Which of P, Q, G, T1 and T2 are needed: the valence electrons of MgSi at 4.65 Å

MgSi, with its nuclei 4.65 Å apart along z. We keep 6 electrons in 8 delocalized RHF/cc-pVDZ orbitals, named by their main parts, and freeze the other 20. Filled in the mean field: 1 = s(Si), 2 = s(Mg), 3 = px(Si). Empty: 4 = pz(Mg) − pz(Si), 5 = py(Si), 6 = px(Mg), 7 = py(Mg), 8 = pz(Mg) + pz(Si).

H = Σ h_pq E_pq + ½ Σ (pq|rs)(E_pq E_rs − δ_qr E_ps), where E_pq = a_p†a_q + b_p†b_q, and a and b annihilate up and down electrons. Our bounds are for this finite model, defined by these rounded integrals, with h_pq = h_qp, (pq|rs) = (qp|rs) = (rs|pq) and all others zero. Repulsion integrals under 5 were replaced by their mean field. All energies are in millihartree.
h11 = −1830, h22 = −995, h33 = −1455, h44 = −1357, h55 = −1466, h66 = −818, h77 = −844, h88 = −998, h12 = 20, h14 = −32, h18 = 41, h24 = −92, h28 = −59, h36 = 27, h48 = 265, h57 = 130
(11|11) = 411, (11|22) = 116, (11|33) = 360, (11|44) = 311, (11|55) = 364, (11|66) = 109, (11|77) = 119, (11|88) = 185, (22|22) = 277, (22|33) = 113, (22|44) = 152, (22|55) = 118, (22|66) = 253, (22|77) = 248, (22|88) = 225, (33|33) = 350, (33|44) = 270, (33|55) = 313, (33|66) = 108, (33|77) = 115, (33|88) = 168, (44|44) = 275, (44|55) = 274, (44|66) = 139, (44|77) = 145, (44|88) = 196, (55|55) = 354, (55|66) = 111, (55|77) = 122, (55|88) = 172, (66|66) = 255, (66|77) = 221, (66|88) = 201, (77|77) = 245, (77|88) = 200, (88|88) = 219
(13|13) = 77, (14|14) = 62, (15|15) = 78, (18|18) = 21, (24|24) = 17, (26|26) = 55, (27|27) = 53, (28|28) = 43, (34|34) = 15, (35|35) = 19, (38|38) = 5, (45|45) = 16, (48|48) = 71, (57|57) = 15, (58|58) = 6, (67|67) = 14, (68|68) = 12, (78|78) = 12
(11|12) = −10, (11|18) = −12, (11|24) = 29, (11|28) = 12, (11|36) = −12, (11|48) = −111, (11|57) = −52, (22|12) = 5, (22|14) = 16, (22|18) = −5, (22|24) = −13, (22|28) = 10, (22|36) = 5, (22|48) = 56, (22|57) = 26, (33|12) = −8, (33|18) = −9, (33|24) = 26, (33|28) = 13, (33|36) = −12, (33|48) = −88, (33|57) = −42, (44|18) = −8, (44|24) = 20, (44|28) = 10, (44|36) = −6, (44|48) = −67, (44|57) = −27, (55|12) = −8, (55|18) = −10, (55|24) = 25, (55|28) = 12, (55|36) = −10, (55|48) = −88, (55|57) = −49, (66|12) = 5, (66|14) = 14, (66|18) = −5, (66|24) = −12, (66|28) = 7, (66|36) = 5, (66|48) = 48, (66|57) = 22, (77|14) = 13, (77|18) = −5, (77|24) = −11, (77|28) = 7, (77|48) = 43, (77|57) = 24, (88|14) = 13, (88|18) = −8, (88|28) = 8, (88|48) = 16, (88|57) = 5
(12|14) = 6, (12|48) = 6, (14|18) = −35, (14|28) = 7, (14|48) = 9, (15|17) = −16, (15|27) = 5, (24|28) = 23, (24|48) = −18, (24|57) = −7, (25|27) = 10, (26|46) = −5, (27|47) = −5, (28|48) = −5, (34|38) = −8, (36|48) = 6, (45|58) = −8, (46|68) = 6, (47|78) = 5, (48|57) = 27

We want the energy E of the lowest singlet to within 5. In which order should the standard conditions be added, and which make others redundant? The variational 2-RDM (two-electron reduced density matrix) lower bound, or bootstrap, is a semidefinite program. Its unknowns are the one- and two-body moments (expectation values), and it minimizes ⟨H⟩ under conditions that the true state meets. The moments that it finds, the minimizer, need not be those of any state. They can be taken real, and averaged over spin rotations and the changes of orbitals' signs that leave H unchanged. They obey the sum rules ⟨N⟩ = 6, ⟨E_pq N⟩ = 6⟨E_pq⟩ and ⟨S²⟩ = 0, with ⟨b_p†a_q S₊⟩ = 0 since S₊ = Σ a_p†b_p annihilates a singlet. The usual conditions are ⟨O†O⟩ ≥ 0 for every O that removes two electrons (the P condition), adds two (Q) or moves one (G), and each splits into a singlet and a triplet block by the spin of O. We start with G alone. We leave aside doublet T2, which is by far the largest block. At each step we try several further conditions, and keep the cheapest that meets the target, or else the cheapest that gains at least half as much as the best.

For orbital 1, say, α1 = a1†a1, β1 = b1†b1, α1′ = 1 − α1, n1 = E11, m1 = 2 − n1, q1 = n1 − 1, S1 is its spin, and z1, s1 and d1 project on zero, single and double occupation. A configuration lists the number of electrons in each orbital. The upper bound comes from a truncated configuration-interaction (CI) trial state, here CISDT (up to three electrons moved from 22101000), at −5378.277. Its main configurations, with their weights rounded down, are 22101000 87.6%, 22100010 3.5%, 20101200 2.2%, 20101020 2.2%, 20101002 1.0%, 20111001 1.0%. We build several such states with the help of full CI, which is affordable here, and pick one with a small error. Full CI also guides the search, by showing how much is left to gain. Numbers are computed in floating point unless they are called proved. Proved bounds are rounded outwards. Unproved energies and gains can be off by 1 in their last digit, as we round them so that they add up. Working uses the printed numbers, an expectation value given without working uses the unrounded moments, and a 0 may be a small number rounded.

Step 1. G alone gives −5474.213, which leaves a gap of 95.936. We show a few of the moments, rounded, in units of 10⁻³. We mostly pick ones that differ a lot from the trial state's, or that a test below depends on.
moment | meaning | trial state | minimizer
n4 | electrons in orbital 4 | 41 | 698
m2n6 | holes in s(Mg) times electrons in px(Mg) | 94 | 234
m2n7 | holes in s(Mg) times electrons in py(Mg) | 95 | 237
S2·S5 | spin correlation of s(Mg) and py(Si) | 0 | −347
S3·S5 | spin correlation of px(Si) and py(Si) | −720 | −1
E31² | a pair from s(Si) to px(Si) | 0 | −339
E51² | a pair from s(Si) to py(Si) | 0 | −318
Against the trial state, the minimizer changes the terms of H that move no electrons by +74.46. Among the others, it saves most on moving a pair from s(Si) to px(Si) (−26.13), then a pair from s(Si) to py(Si) (−24.85), then a pair from orbital 4 to orbital 8 (−24.59).

To find the numbered tests, we scan thousands of simple inequalities at the minimizer, and pick a few that it breaks, favouring short ones with a large estimated gain.

(1) X = m2 − q5 − n6 − n7, or 3 less the electrons in s(Mg), py(Si), px(Mg) and py(Mg), takes integer values, so X² ≥ X.
⟨X⟩ = ⟨m2 − q5 − n6 − n7⟩ = 644 − (−295) − 228 − 233 = 478
⟨X²⟩ = ⟨1 + m2 + n6 + n7 + 2 z2 − s5 + 2 d6 + 2 d7 − 2 m2q5 − 2 m2n6 − 2 m2n7 + 2 q5n6 + 2 q5n7 + 2 n6n7⟩ = 1000 + 644 + 228 + 233 + 2(19) − 789 + 2(−68) + 2(−64) − 2(−127) − 2(234) − 2(237) + 2(−76) + 2(−88) + 2(91) = 256
⟨½X(X − 1)⟩ = ½(256) − ½(478) = −111, which is impossible. The trial state gives 25.4.

(2) This tests the amplitude for moving a pair from s(Si) to px(Si) with the Q operators u = a1†b1†, v = a3†b3† and w = a5†b5†.
⟨u†u⟩ = ⟨α1′β1′⟩ = 64
⟨v†v⟩ = ⟨α3′β3′⟩ = ⟨1 − α3 − β3 + α3β3⟩ = 1000 − 341 − 341 + (−81) = 237
⟨w†w⟩ = ⟨α5′β5′⟩ = ⟨1 − α5 − β5 + α5β5⟩ = 1000 − 352 − 352 + (−42) = 254
⟨u†v⟩ = ⟨a3†b3†b1a1⟩ = −170
⟨u†w⟩ = ⟨a5†b5†b1a1⟩ = −159
⟨v†w⟩ = ⟨a5†b5†b3a3⟩ = −213
For O = 3u + 2v + 2w, ⟨O†O⟩ = 9(64) + 4(237) + 4(254) + 12(−170) + 12(−159) + 8(−213) = −3112, which is impossible. The trial state gives 292.

Erdahl's T1 condition is ⟨O†O + OO†⟩ ≥ 0 for any sum O of products of three annihilators. The three-body terms cancel. T2 is like T1, but for products of a creator followed by two annihilators. Doublet or quartet limits O to that spin.
A condition's cost is its number of Lagrange multipliers: one for an equation or inequality, and r(r + 1)/2 for each spin block with r rows, which makes 6304 for P, Q and G. Its least eigenvalue is that of its matrix at the current minimizer, in the moments' units, with a row for each distinct product of operators. Its gain is the rise in the bound when we add it and solve again.
condition | cost | least eigenvalue | gain
singlet P | 666 | −594 | 60.924
triplet P | 406 | −56 | 6.626
singlet Q | 666 | −405 | 53.955
triplet Q | 406 | 13 | 0.000
doublet T1 | 14196 | −567 | 65.445
quartet T1 | 1596 | −38 | 1.475
quartet T2 | 25200 | −260 | 19.113
We keep singlet P, and the gap falls to 35.012.

Step 2.
moment | meaning | trial state | minimizer
d6 | px(Mg) doubly occupied | 23 | 31
n4 | electrons in orbital 4 | 41 | 275
s5 | py(Si) singly occupied | 960 | 651
S3·S6 | spin correlation of px(Si) and px(Mg) | 0 | −17
E51² | a pair from s(Si) to py(Si) | 0 | −259

(3) An odd number of electrons in px(Si) leaves a net spin. With Y = q3 and T = S3 + 2 S6, Y + 2Tz is odd, so its square is at least 1, and averaging over rotations gives 3Y² + 4T² ≥ 3.
⟨Y²⟩ = ⟨1 − s3⟩ = 1000 − 834 = 166
⟨T²⟩ = ⟨¾ s3 + 3 s6 + 4 S3·S6⟩ = ¾(834) + 3(4) + 4(−17) = 569.5
⟨3Y² + 4T² − 3⟩ = 3(166) + 4(569.5) − 3000 = −224, which is impossible. The trial state gives 5.3.

(4) This tests the amplitude for moving a pair from s(Si) to py(Si) with the T1 operators u = a1b1a8, v = a3b3a8 and w = a5b5a8, writing (u,v) for ⟨u†v + vu†⟩.
(u,u) = ⟨α1β1α8 + α1′β1′α8′⟩ = ⟨α8 + α1′β1′ − α1′α8 − β1′α8⟩ = 39 + 54 − 17 − 17 = 59
(v,v) = ⟨α3β3α8 + α3′β3′α8′⟩ = ⟨1 − α3 − β3 − α8 + α3β3 + α3α8 + β3α8⟩ = 1000 − 476 − 476 − 39 + 59 + 20 + 20 = 108
(w,w) = ⟨α5β5α8 + α5′β5′α8′⟩ = ⟨1 − α5 − β5 − α8 + α5β5 + α5α8 + β5α8⟩ = 1000 − 412 − 412 − 39 + 87 + 24 + 22 = 270
(u,v) = ⟨a3†b3†b1a1⟩ = −120
(u,w) = ⟨a5†b5†b1a1⟩ = −129
(v,w) = ⟨a5†b5†b3a3⟩ = −25
For O = 2u + v + w, (O,O) = 4(59) + 108 + 270 + 4(−120) + 4(−129) + 2(−25) = −432, which is impossible. The trial state gives 153.

condition | cost | least eigenvalue | gain
triplet P | 406 | −50 | 0.863
singlet Q | 666 | −146 | 26.928
triplet Q | 406 | −6.0 | 0.078
doublet T1 | 14196 | −149 | 14.197
quartet T1 | 1596 | −41 | 1.067
quartet T2 | 25200 | −90 | 3.688
We keep singlet Q, and the gap falls to 8.084.

Step 3. The unit is now 10⁻⁴.
moment | meaning | trial state | minimizer
s5 | py(Si) singly occupied | 9602 | 5638
m1n4 | holes in s(Si) times electrons in orbital 4 | 476 | 997
m1n8 | holes in s(Si) times electrons in orbital 8 | 135 | 407
S3·S4 | spin correlation of px(Si) and orbital 4 | 0 | −1767
E84 | an electron from orbital 4 to orbital 8 | 111 | −534

(5) This tests a diagonal element of T1 on orbitals 1, 4 and 8, with u = a1a4a8.
(u,u) = ⟨α1α4α8 + α1′α4′α8′⟩ = ⟨α1′ − α1′α4 − α1′α8 + α4α8⟩ = 238 − 278 − 104 + (−96) = −240, which is impossible. The trial state gives 0.6.

(6) This tests the amplitude for moving an electron from s(Si) to s(Mg) with the Q operators u = b1†b4† and v = b2†b4†.
⟨u†u⟩ = ⟨β1′β4′⟩ = ⟨β1′ − β1′β4⟩ = 238 − 278 = −40, which is already impossible
⟨v†v⟩ = ⟨β2′β4′⟩ = ⟨β2′ − β2′β4⟩ = 966 − 534 = 432
⟨u†v⟩ = ⟨−b2†b1 + b2†b1β4⟩ = −(−5) + (−113) = −108
For O = 5u + v, ⟨O†O⟩ = 25(−40) + 432 + 10(−108) = −1648, which is impossible. The trial state gives 1448.

condition | cost | least eigenvalue | gain
triplet P | 406 | −528 | 1.296
triplet Q | 406 | −72 | 0.159
doublet T1 | 14196 | −545 | 3.126
quartet T1 | 1596 | −443 | 1.264
quartet T2 | 25200 | −571 | 4.756
The last addition has raised the gain of triplet P from 0.863 to 1.296. We keep doublet T1, and the gap falls to 4.958.

That meets the target. Have later blocks made earlier ones redundant? We try without each, as long as one of P, Q and G stays whole to keep the moments bounded.
without | cost saved | gap
singlet P | 666 | 12.075
singlet Q | 666 | 20.815
doublet T1 | 14196 | 8.084
The target needs each of these.

T2′ extends T2 by letting each of its two squares add its own single annihilators, on any of the same orbitals, to O.
We are left with singlet G, triplet G, singlet P, singlet Q and doublet T1, which cost 19688 and leave 4.958. For comparison, P, Q and G leave 6.689, and all nine blocks leave 2.660. Adding all of T2′ to those, at a cost of 164856, would leave 1.329.

For the conditions that we kept, the Lagrange multipliers write H as a constant plus terms with nonnegative expectation values (a sum-of-squares certificate, too long to print). Rounding them and the trial state, checking in exact arithmetic and rounding the result outwards proves −5383.236 ≤ E ≤ −5378.276.
Evaluating the certificate in the trial state shows where the remaining gap is, rounded so as to add up: 1.717 in singlet G, 0.483 in triplet G, 0.650 in singlet P, 0.880 in singlet Q and 1.228 in doublet T1. Full CI gives −5379.526, so 1.249 of the gap is the trial state's own error.